Sturmian bounds for HeH₇⁸⁺ as a heptagonal pyramid

Nuclei 1–7 (charge 1) are at height z = 0, 2.3 from the z axis, at azimuths 0°, 360/7°, …, 2160/7°; nucleus 8 (charge 2) is at (0,0,2). They are held fixed. An electron in ℝ³, at distances r₁, …, r₈ from them, has H = −½Δ − 1/r₁ − … − 1/r₇ − 2/r₈ in atomic units. We enclose its ground energy E.

Bounds are rounded outwards (lower ones down, upper ones up), and the ratios Mv/v up for E's lower bound and down for its upper one. Gaps and percentages of −E come from the printed bounds.

The point group C₇v makes the sites within {1–7} equivalent. The table gives the distances Rᵢⱼ, the potential of the other charges Zⱼ, and ⟨H⟩ (rounded up) in each nucleus's own 1s orbital. Distances, overlaps and matrices are shown rounded, but used unrounded.
site | to 1 | to 2 | to 3 | to 4 | to 5 | to 6 | to 7 | to 8 | Σ Zⱼ/Rᵢⱼ | 1s energy
1 | 0 | 1.996 | 3.60 | 4.48 | 4.48 | 3.60 | 1.996 | 3.05 | 2.66 | −3.09
8 | 3.05 | 3.05 | 3.05 | 3.05 | 3.05 | 3.05 | 3.05 | 0 | 2.30 | −4.29
Site 8 gives E ≤ −4.29, and merging all 9 units of charge gives E ≥ −40.5.

In the inner product of −½Δ + k²/2, k/rᵢ = Σₙ Pᵢₙ/n, where Pᵢₙ projects on the n² Sturmians of shell n about site i (hydrogen orbitals, all with exponent k). So H ≥ −k²/2 exactly when K = Σ ZᵢPᵢₙ/n is at most k (Birman–Schwinger). Past shell N, replacing 1/n by 1/(N+1) raises K and gives a lower bound on E, while replacing it by 0 gives an upper bound. As Σₙ Pᵢₙ = 1, either leaves a finite matrix.

For N = 1, K ≤ 4.5 + ½Σ ZᵢPᵢ₁, and that sum's nonzero eigenvalues are those of Mᵢⱼ = S(Rᵢⱼ)Zⱼ, with the overlap S(R) = (1+kR)e^(−kR). For a positive v, the top one lies between the least and greatest (Mv)ᵢ/vᵢ (Collatz–Wielandt). At k = 5.6, S(1.996) = 0.00017 and the rest are under 0.0005. With v = 1 the greatest ratio is 2.001. So K ≤ 4.5 + 2.001/2 ≤ 5.6, and E ≥ −15.68.
For the upper bound, K ≥ Σ ZᵢPᵢ₁. At k = 1.98, S(1.996) = 0.095, S(3.05) = 0.017, S(3.60) = 0.0066 and S(4.48) = 0.0014. With v = 1 on {8} alone the least ratio is 2.000. So K reaches 2.000 ≥ 1.98, and E ≤ −1.9602.

More shells, with k tuned, give these bounds in interval arithmetic. Only functions invariant under C₇v are needed, as the ground state is positive.
N | functions | tail 9/(N+1) | lower | upper | gap/(−E) | time
1 | 2 | 9/2 | −15.2 | −2.0 | 306% | 30 ms
2 | 7 | 3 | −9.39 | −2.13 | 168% | 20 ms
3 | 16 | 9/4 | −7.04 | −2.65 | 102% | 20 ms
4 | 30 | 9/5 | −5.79 | −3.23 | 59% | 30 ms
6 | 77 | 9/7 | −4.74 | −3.96 | 18% | 40 ms
8 | 157 | 1 | −4.50 | −4.16 | 7.9% | 60 ms
12 | 457 | 9/13 | −4.39 | −4.27 | 2.8% | 0.3 s
16 | 1000 | 9/17 | −4.358 | −4.307 | 1.2% | 2.3 s
20 | 1862 | 3/7 | −4.349 | −4.320 | 0.67% | 9.0 s
From N = 12 to 20 the gap falls like N^−2.8. The upper bound passes site 8's −4.29 by N = 16. An uncertified Ritz calculation in 389 Gaussians gives −4.337.

A cut only misprices the weight beyond it. Here, uncertified, are the N = 20 trial state's weights ⟨Pᵢₙ⟩ in percent, the Gaussians' ⟨1/rᵢ⟩ = −∂E/∂Zᵢ, and the same derivative of the N = 2 lower bound.
site | n=1 | 2 | 3 | 4 | 5 | 6 | 7 | 8 | n>8 | ⟨1/rᵢ⟩ | at N=2
1 | 0.1 | 0.5 | 2.7 | 9.7 | 21.2 | 24.7 | 13.5 | 6.5 | 21.1 | 0.342 | 1.44
8 | 80.8 | 15.7 | 2.5 | 0.7 | 0.2 | 0.1 | <0.1 | <0.1 | <0.1 | 1.90 | 4.33
So ⟨−½Δ⟩ ≈ −4.337 + 7×0.342 + 2×1.90 ≈ 1.9. Cutting only some sites from 12 shells to 2 drops the lower bound from −4.384 to −9.389 for {1–7} (116% of −E) and −4.389 for {8} (0.12%).

Changing the charge of {8}, at N = 12:
charge | E
0.5 | [−3.0240, −3.0150]
1 | [−3.2484, −3.2404]
1.5 | [−3.597, −3.575]
2 | [−4.39, −4.27]
2.5 | [−5.55, −5.29]
3 | [−7.00, −6.55]
E is concave in it, with slope −⟨1/r₈⟩. So the chords from 2 to 1.5 and 2.5 prove 1.3 ≤ ⟨1/r₈⟩ ≤ 2.56.